Proving the ground-state spin of a seven-site cluster with nine bonds as the repulsion varies

The seven sites have one orbital each, and the nine bonds are 1–2–3–4–5, 1–7, 2–4, 2–5, 2–7 and 4–6. The Hamiltonian is H = −Σ tᵢⱼhᵢⱼ + U Σ nᵢ↑nᵢ↓, where hᵢⱼ = Σσ (c†ᵢσ cⱼσ + h.c.) hops along a bond. The hopping tᵢⱼ is 0.5 on 2–3 and 2–5, and 1 on the other bonds.

E(S) is the finite model's lowest energy with seven electrons and total spin S. Which spin is lowest at each point of 2 ≤ U ≤ 8?

Lower bounds are rounded down, intervals where the spin is proved are rounded inwards, and those that contain a crossing outwards. Percentages come from the printed intervals.

The one-electron levels are −2.650, −1.400, −0.058, 0, 1, 1.252 and 1.856, so seven free electrons leave an open shell, with one in the orbital at 0. Values on a grid prove nothing in between, but each E is a minimum of functions linear in U, and so is concave. It therefore lies above the chord through any two lower bounds, between their points, and below the straight line ⟨H(U)⟩ of any one trial state, whose slope is that state's number of doubly occupied sites. The lower bounds below come from verified Cholesky factorizations (the numbers of multiplets are 784 for S = 1/2 and 392 for S = 3/2; 1.8 s in all), and the lines from the lowest state at each point, rounded upwards.

U | E(1/2) ≥ | line above E(1/2) | E(3/2) ≥ | line above E(3/2) | other spins ≥
2 | −5.1567 | −7.6612 + 1.2524U | −4.8217 | −6.755 + 0.9667U | −3.1081
3.5 | −3.6480 | −6.3167 + 0.7626U | −3.6034 | −5.9321 + 0.6654U | −2.3678
4 | −3.3051 | −5.6081 + 0.5758U | −3.2956 | −5.4968 + 0.5504U | −2.1753
4.4 | −3.0869 | −5.3588 + 0.5164U | −3.0864 | −5.2716 + 0.4967U | −2.0381
4.5 | −3.0359 | −5.2971 + 0.5026U | −3.0373 | −5.2158 + 0.4842U | −2.0059
5 | −2.8009 | −4.9964 + 0.4392U | −2.8101 | −4.9416 + 0.4264U | −1.8566
5.5 | −2.5953 | −4.7116 + 0.3849U | −2.6097 | −4.679 + 0.3763U | −1.7250
6 | −2.4148 | −4.4459 + 0.3386U | −2.4327 | −4.4311 + 0.3331U | −1.6086
7 | −2.1146 | −3.9742 + 0.2657U | −2.1359 | −3.9834 + 0.264U | −1.4132
8 | −1.8769 | −3.5769 + 0.2126U | −1.8989 | −3.5991 + 0.2126U | −1.2571

The lines above E(1/2) from U = 2 and 3.5 meet at U ≈ 2.745, at a height of −4.2234. The nearest rival chord, under E(3/2), is at −4.2166 there and clears both ends too, so S = 1/2 on that whole interval. Between U = 4 and 4.4, the chord under E(3/2) minus the line −5.6081 + 0.5758U above E(1/2) goes from 0.0093 to −0.01182, which gives S = 1/2 from 4 up to 4.17. Between U = 5 and 4.5, the chord under E(1/2) minus the line −4.9416 + 0.4264U above E(3/2) goes from 0.0087 to −0.0131, which gives S = 3/2 from 5 down to 4.81. The points were chosen one at a time, each near the middle of a long stretch that was still open. Using every interval's chords and the lines from its two ends, they decide this much:

point added | proved | share of the range left open
2 and 8 | S = 1/2 on (2, 2.43); S = 3/2 on (7.94, 8) | 92%
4 | S = 1/2 on (2, 2.68) and (3.96, 4.04); S = 3/2 on (7.86, 8) | 85%
6 | S = 1/2 on (2, 2.68) and (3.96, 4.06); S = 3/2 on (5.85, 6.27) and (7.63, 8) | 74%
5 | S = 1/2 on (2, 2.68) and (3.96, 4.1); S = 3/2 on (4.89, 5.21), (5.67, 6.27) and (7.63, 8) | 65%
7 | S = 1/2 on (2, 2.68) and (3.96, 4.1); S = 3/2 on (4.89, 5.21) and (5.67, 8) | 42%
3.5 | S = 1/2 on (2, 4.1); S = 3/2 on (4.89, 5.21) and (5.67, 8) | 21%
4.5 | S = 1/2 on (2, 4.15); S = 3/2 on (4.49, 4.57), (4.81, 5.21) and (5.67, 8) | 17%
5.5 | S = 1/2 on (2, 4.15); S = 3/2 on (4.49, 4.57) and (4.81, 8) | 9.7%
4.4 | S = 1/2 on (2, 4.17) and (4.37, 4.4); S = 3/2 on (4.46, 4.57) and (4.81, 8) | 8.3%

The doublet and the quartet cross somewhere in 4.40 ≤ U ≤ 4.46. At U = 4.4 their lines' slopes are 0.5164 and 0.4967, so raising U favours the quartet.